Relaxation rate of a facilitated spin chain with additive rates

In equilibrium the sites of an infinite chain independently hold 0 or 1, with probabilities 1/3 and 2/3. Site i is redrawn at a rate equal to the number of the sets {i − 1, i + 2} and {i + 1, i + 2} that hold only 1's. Bound the generator's gap Δ.

All bounds are rounded outwards (lower ones down, upper ones up). The percentage width comes from the printed bounds, as does the percentage after “at least”, which is rounded down.

Minus the generator is H = Σhᵢ, where hᵢ = g(1 − average over site i), and the rate g depends on the context, which is written with a dot for that site. A site with 11 on its right is always mobile, so that string can spread to free any site, and only constants are invariant.

On 2 free sites (in parentheses) between fixed ones, the nonzero blocks of H are
0(00,01,10,11)11: [[2,−2,0,0], [−1,3,0,−2], [0,0,4,−4], [0,−1,−2,3]]/3, characteristic polynomial x(3x − 4)(3x² − 8x + 3), eigenvalues 0, (4 − √7)/3, 4/3, (4 + √7)/3
0(01,11)10 (and 3 more with this spectrum): [[2,−2], [−1,1]]/3, eigenvalues 0, 1
1(00,01,10,11)11: [[4,−2,−2,0], [−1,5,0,−4], [−1,0,5,−4], [0,−2,−2,4]]/3, eigenvalues 0, 4/3, 5/3, 3
1(01,11)10: [[4,−4], [−2,2]]/3, eigenvalues 0, 2

On 3 free sites, the slowest blocks of H are
0(000,001,010,011,100,101,110,111)11: [[2,−2,0,0,0,0,0,0], [−1,3,0,−2,0,0,0,0], [0,0,4,−4,0,0,0,0], [0,−1,−2,5,0,0,0,−2], [0,0,0,0,4,−2,−2,0], [0,0,0,0,−1,5,0,−4], [0,0,0,0,−1,0,5,−4], [0,0,0,−1,0,−2,−2,5]]/3, characteristic polynomial x(3x − 4)(3x − 5)(81x⁵ − 648x⁴ + 1818x³ − 2136x² + 997x − 144), eigenvalues 0, 0.260, 0.602, 4/3, 1.40, …
0(001,011,101,111)10: [[2,−2,0,0], [−1,3,0,−2], [0,0,4,−4], [0,−1,−2,3]]/3, characteristic polynomial x(3x − 4)(3x² − 8x + 3), eigenvalues 0, (4 − √7)/3, 4/3, (4 + √7)/3
0(010,011,110,111)01: [[2,−2,0,0], [−1,3,0,−2], [0,0,2,−2], [0,−1,−1,2]]/3, characteristic polynomial x(x − 1)(3x² − 6x + 2), eigenvalues 0, (3 − √3)/3, 1, (3 + √3)/3

Upper bounds. A test function Σₓe^(ikx)uₓ gives Δ ≤ f/S, its Dirichlet form over its variance, per site. Below, [w] is 1 where the string w occurs and 0 elsewhere. For u = [000000] at k = 0, f sums probability × rate × |change|² over one direction of each move that contributes: 00000(1→0)11 8/6561 × 1/3 × 1. S is the Fourier sum of the covariances at all distances, and both come from unrounded values. The best few distinct bounds from each length of string, with k the best multiple of π/2 or π/3 for each u:
u | mean | covariance at distance 0, 1, … | k | S | f | Δ ≤
[0] | 1/3 | 2/9 | 0 | 2/9 | 16/81 | 8/9
[00] | 1/9 | 8/81, 2/81 | 0 | 4/27 | 16/243 | 4/9
[01] | 2/9 | 14/81, −4/81 | π | 22/81 | 64/243 | 32/33
[000] | 1/27 | 26/729, 8/729, 2/729 | 0 | 46/729 | 8/729 | 4/23
[010] | 2/27 | 50/729, −4/729, 8/729 | π | 74/729 | 40/729 | 20/37
[0000] | 1/81 | 80/6561, 26/6561, 8/6561, 2/6561 | 0 | 152/6561 | 8/2187 | 3/19
[00000] | 1/243 | 242/59049, 80/59049, 26/59049, 8/59049, … | 0 | 158/19683 | 8/6561 | 12/79
[000000] | 1/729 | 0.00137, 0.000455, 80/531441, 26/531441, … | 0 | 1444/531441 | 8/19683 | 54/361
Optimizing u on 2, 3, 7, 9 sites (2, 4, 64, 256 parameters, 0.4 s) gives Δ ≤ 4/9, 0.171, 0.0962, 0.0856 at k = 0.

Lower bounds. Let εₘ be the least nonzero level of m consecutive terms with the worst fixed boundary. Terms more than 2 apart commute, so their products are ≥ 0, and ‖h‖ ≤ 2. Squaring the block and adding its translates, as Knabe did, then gives Δ ≥ (mεₘ − 2² × 2)/(m − 2), which no length below makes positive. More flexibly, a semidefinite program makes Σᵢⱼhᵢhⱼ/(m − |i − j|) − γΣhᵢ/m + Y⊗1 − 1⊗Y ≥ 0 on the block, where Y acts on the excited states of m − 1 terms, within each class of strings that they connect. Over all translates Y cancels and only distant products are missing, so H² ≥ γH and Δ ≥ γ.
m | largest matrix | εₘ ≥ | that boundary | unknowns in Y | γ | seconds
3 | 8 | 0.2604 | 0…11 | 17 | fails (≈ −0.34) | 0.03
4 | 16 | 0.1801 | 0…11 | 86 | fails (≈ −0.22) | 0.04
5 | 32 | 0.1425 | 0…11 | 384 | 0.0195 | 0.3
6 | 64 | 0.1211 | 0…11 | 1632 | 0.0370 | 2
7 | 128 | 0.1076 | 0…11 | 6731 | 0.0507 | 53
8 | 256 | 0.0984 | 0…11 | – | not run | 0.1
9 | 512 | 0.0919 | 0…11 | – | not run | 0.5

What mattered at m = 6. Each version of that inequality is limited by a worst block state (uncertified), whose products at distance 0, 1, … add up to about the best γ, in units of its energy. With Y = 0 it has 24, 23, 18, 20, 8, 7% of its energy on successive terms, whereas Y forces equal shares.
version | % of its energy in the leading contexts | products by distance | γ
Y = 0 | 0·11: 61, 1·11: 29, 1·01: 10 | 1.291, −0.368, −1.205, 0.040, 0.040, 0.002 | none
no products beyond distance 2 | 1·11: 57, 0·11: 26, 1·01: 17 | 1.575, −0.097, −1.679 | none
full | 0·11: 77, 1·11: 13, 1·01: 10 | 1.1306, −0.4503, −0.7003, 0.0244, 0.0290, 0.0038 | 0.0370

So 0.0507 ≤ Δ ≤ 0.0856, a width of 41% of the upper bound. The level ε₉ exceeds Δ by at least 7.3%.